Weighted clusters for the spin-1/2 XXZ model in a field on a six-coordinated cubic net, J = (1, 1), Δ = 2, h = 4

Spins 1/2 sit on an infinite six-coordinated cubic net. Its 3D cell has six sites (A1 to A6), and A6(−1,0,−1) is A6 shifted by (−1,0,−1) cells. Each cell's 18 bonds form two symmetry classes:
class 1, J₁ = 1: A1–A6, A1–A6(−1,0,−1), A2–A5, A2–A5(0,−1,−1), A3–A4, A3–A4(−1,−1,0) (making chains)
class 2, J₂ = 1: A1–A2, A1–A3, A1–A4, A1–A5(0,0,−1), A2–A3, A2–A4(0,−1,0), A2–A6, A3–A5, A3–A6(−1,0,0), A4–A5(0,0,−1), A4–A6(0,1,0), A5–A6(−1,0,0) (making a connected net)
H = Σ J (SˣᵢSˣⱼ + SʸᵢSʸⱼ + Δ SᶻᵢSᶻⱼ) − h Σ Sᶻᵢ counts each bond once, with Δ = 2, h = 4 and ħ = 1. Bound the ground-state energy per site, e.

Bounds are rounded outwards (lower ones down, upper ones up), and a tiny safety margin can shift even round values. Unless stated otherwise, gaps and percentages come from the printed numbers.

Let t₁, t₂ be the means of ⟨SˣSˣ + SʸSʸ⟩ over each class, z₁, z₂ those of ⟨SᶻSᶻ⟩ over each class and m that of ⟨Sᶻ⟩ over the sites. Then e = t₁ + 2t₂ + 2z₁ + 4z₂ − 4m. Let each bond take the field (2/3)|J| from each end. One bond splits by its total Sᶻ, with levels −1, 0, −1/6, 7/6. Term by term, e ≥ −3 × 1 = −3.0000.

Any state bounds e from above. These repeat a unit along the given cell vectors, perhaps with commuting or disjoint gates on top, so that interval arithmetic can evaluate them on the infinite lattice.
optimized unit | repeated by | e ≤
24 unentangled spins | (1,2,1) (1,1,−1) (1,0,1) | −1.0833
24 spins with 72 commuting gates exp(−iθSᶻSᶻ), one a bond, in local axes | (1,2,1) (1,1,−1) (1,0,1) | −1.1843
one 16-site and one 8-site cluster | (2,2,0) (1,0,1) (0,1,1) | −1.1588
one 16-site and one 8-site cluster joined by five 4-site gates | (2,2,0) (1,0,1) (0,1,1) | −1.1866

For Anderson's cluster bound, spread one cell's total couplings, 6 for t₁, 12 for t₂, 12 for z₁, 24 for z₂ and −24 for m, over the matching terms in a cluster, to make an operator W. Averaged over its symmetry copies, ⟨W⟩ = 6e in the ground state, so e ≥ λ/6 for its lowest eigenvalue λ. The weights can be tuned, and other terms added with weights that cancel over equivalent places, since neither changes that average. These are six of 50 clusters tried with tuned weights, each the best trade-off of bound and simplicity in its size range, except IV, picked as a weaker contrast:
I, a class-2 bond with three of its eight neighbours: A1, A2, A3, A6, A4
II, A1 with its six neighbours: A1, A3, A4, A2, A5(0,0,−1), A6, A6(−1,0,−1)
III, A1 with its six neighbours and two further sites: A1, A3, A4, A2, A5(0,0,−1), A6, A6(−1,0,−1), A5, A2(0,1,0)
IV, a class-2 triangle with six of its nine neighbours: A1, A2, A3, A4, A5, A6, A4(−1,−1,0), A5(0,−1,−1), A6(−1,0,−1)
V, a class-2 triangle with its nine neighbours: A1, A2, A3, A4, A5, A6, A4(0,−1,0), A5(0,0,−1), A6(−1,0,0), A4(−1,−1,0), A5(0,−1,−1), A6(−1,0,−1)
VI, a class-2 bond with its eight neighbours and three further sites: A1, A2, A3, A6, A4, A4(0,−1,0), A5(0,0,−1), A5, A5(0,−1,−1), A6(−1,0,−1), A6(−1,0,0), A3(1,0,0), A4(−1,−1,0)

The table has certified lower bounds on e, with the number of free weights in brackets. The gap is from a row's best bound to the best trial state's energy, relative to that energy's magnitude, 1.1866.
cluster | sites | bonds by class | equal weights | tuned weights | added pair terms | added three-site terms | gap | seconds
I | 5 | 2+5 | −1.5648 | −1.4304 (14) | −1.4216 (16) | −1.3944 (31) | 18% | 0.2
II | 7 | 3+8 | −1.6887 | −1.3533 (11) | −1.3521 (13) | −1.3242 (27) | 12% | 0.5
III | 9 | 5+10 | −1.4966 | −1.3341 (16) | −1.3189 (24) | −1.3040 (76) | 9.9% | 3
IV | 9 | 6+6 | −1.9192 | −1.3655 (6) | −1.3427 (10) | −1.3133 (28) | 11% | 2
V | 12 | 6+15 | −1.5756 | −1.3075 (13) | −1.3000 (21) | −1.2891 (88) | 8.6% | 43
VI | 13 | 7+16 | −1.5754 | −1.3049 (54) | −1.2956 (132) | not run | 9.2% | 58
On V, tuned weights close 69% of the gap from −1.5756, added pair terms 1.9% and added three-site terms 2.8%.

Number the sites of V from 1 to 12. Each row's terms share its weight evenly.
for | terms | equal weight | mean in a ground state of that W | tuned weight
t₁ | 1–6, 2–5, 3–4 | 3 | −0.188 | 2.96
t₁ | 1–12, 2–11, 3–10 | 3 | −0.174 | 3.04
t₂ | 1–2, 1–3, 2–3 | 2.4 | −0.046 | 4.21
t₂ | 1–4, 2–6, 3–5 | 2.4 | −0.037 | 3.01
t₂ | 1–8, 2–7, 3–9 | 2.4 | −0.314 | 3.02
t₂ | 4–8, 5–9, 6–7 | 2.4 | −0.005 | 1.11
t₂ | 7–11, 8–12, 9–10 | 2.4 | 0.080 | 0.65
z₁ | 1–6, 2–5, 3–4 | 6 | −0.143 | 8.74
z₁ | 1–12, 2–11, 3–10 | 6 | −0.137 | 3.26
z₂ | 1–2, 1–3, 2–3 | 4.8 | 0.026 | 14.68
z₂ | 1–4, 2–6, 3–5 | 4.8 | −0.103 | 5.84
z₂ | 1–8, 2–7, 3–9 | 4.8 | −0.190 | 2.22
z₂ | 4–8, 5–9, 6–7 | 4.8 | 0.140 | 0.88
z₂ | 7–11, 8–12, 9–10 | 4.8 | 0.145 | 0.38
m | 1, 2, 3 | −6 | −0.231 | −15.79
m | 4, 5, 6 | −6 | 0.442 | −4.92
m | 7, 8, 9 | −6 | 0.332 | −1.46
m | 10, 11, 12 | −6 | 0.457 | −1.83
Equal weights let m be −0.231 on site 1 but 0.457 on the equivalent site 10. Tuning gives these two terms the weights −5.3 and −0.61, and both means become 0.176 in a mixture of the tuned W's lowest states. For total Sᶻ = 1, 2, 3, 4, 5, W's lowest levels are −7.7104, −7.8444, −7.8452, −7.7354, −6.8845, and no other sector goes below the least of them. With these rounded weights, interval Cholesky factorization proves W ≥ −7.8453, so e ≥ −1.3076. The table's −1.3075 comes from a separate certificate, with the weights tuned to seven decimals.

That optimum still tells apart operators that the lattice makes equivalent. Added terms equalize the sets (a), (b) and (c) in turn, each the best of up to four tried, using four of the eight further free weights.
set | added terms | mean just before its turn | weight
(a) | Sᶻ₁Sᶻ₁₁, Sᶻ₂Sᶻ₁₀, Sᶻ₃Sᶻ₁₂ | −0.029 | 1.87
(a) | Sᶻ₄Sᶻ₅, Sᶻ₄Sᶻ₆, Sᶻ₅Sᶻ₆ | −0.050 | −1.87
(b) | Sᶻ₁Sᶻ₅, Sᶻ₂Sᶻ₄, Sᶻ₃Sᶻ₆ | 0.178 | 0.07
(b) | Sᶻ₁Sᶻ₇, Sᶻ₂Sᶻ₉, Sᶻ₃Sᶻ₈ | 0.168 | −0.77
(b) | Sᶻ₄Sᶻ₁₂, Sᶻ₅Sᶻ₁₀, Sᶻ₆Sᶻ₁₁ | 0.191 | 0.7
(c) | SˣSˣ + SʸSʸ on 1–10, 2–12, 3–11 | 0.007 | −0.61
(c) | SˣSˣ + SʸSʸ on 4–9, 5–7, 6–8 | 0.022 | 0.61
The 18 earlier weights are now 3.04, 2.96, 4.03, 3.04, 3.39, 0.71, 0.83, 8.07, 3.93, 16.54, 5.77, 1.17, 0.56, −0.04, −16.7, −3.89, −1.02, −2.39. With this rounding, W ≥ −7.8082, so e ≥ −1.3014, a gain of 0.0062. With unrounded weights, the three steps bring 55%, 32% and 13% of the gain. The table's −1.3000 comes from a separate certificate, with all 21 free weights tuned to seven decimals.

The best lower bound is the table's entry for V with added three-site terms, whose certificate isn't printed. So −1.2891 ≤ e ≤ −1.1866, which is 0.1033 to 0.2058 below the unentangled state's −1.0833.
uncertified mean | optimum of cluster V | best trial state | difference × coefficient in e
t₁ | −0.1070 | −0.0380 | 0.0690
t₂ | −0.0658 | −0.0672 | −0.0028
z₁ | −0.0679 | −0.0311 | 0.0736
z₂ | −0.0597 | −0.0297 | 0.1200
m | 0.1690 | 0.2083 | −0.1572
The last column adds up to 0.1026, which differs from cluster V's gap of 0.1025 owing to rounding.

Retuning cluster V, without added terms, at other values of h gives these bounds, beside some of its uncertified means:
h | e ≥ | m
1 | −0.8789 | 0.07
2 | −0.9854 | 0.14
3 | −1.1386 | 0.16
5 | −1.4967 | 0.21
6 | −1.7389 | 0.28
8 | −2.5001 | 0.50
Used as a trial state at another h, the original ground state has energy e + (−m)(h − 4), which can't be below that row's bound. Since e ≤ −1.1866, h = 6 gives m ≤ (−1.7389 + 1.1866)/(−2) ≤ 0.277 and h = 1 gives m ≥ (−0.8789 + 1.1866)/3 ≥ 0.102.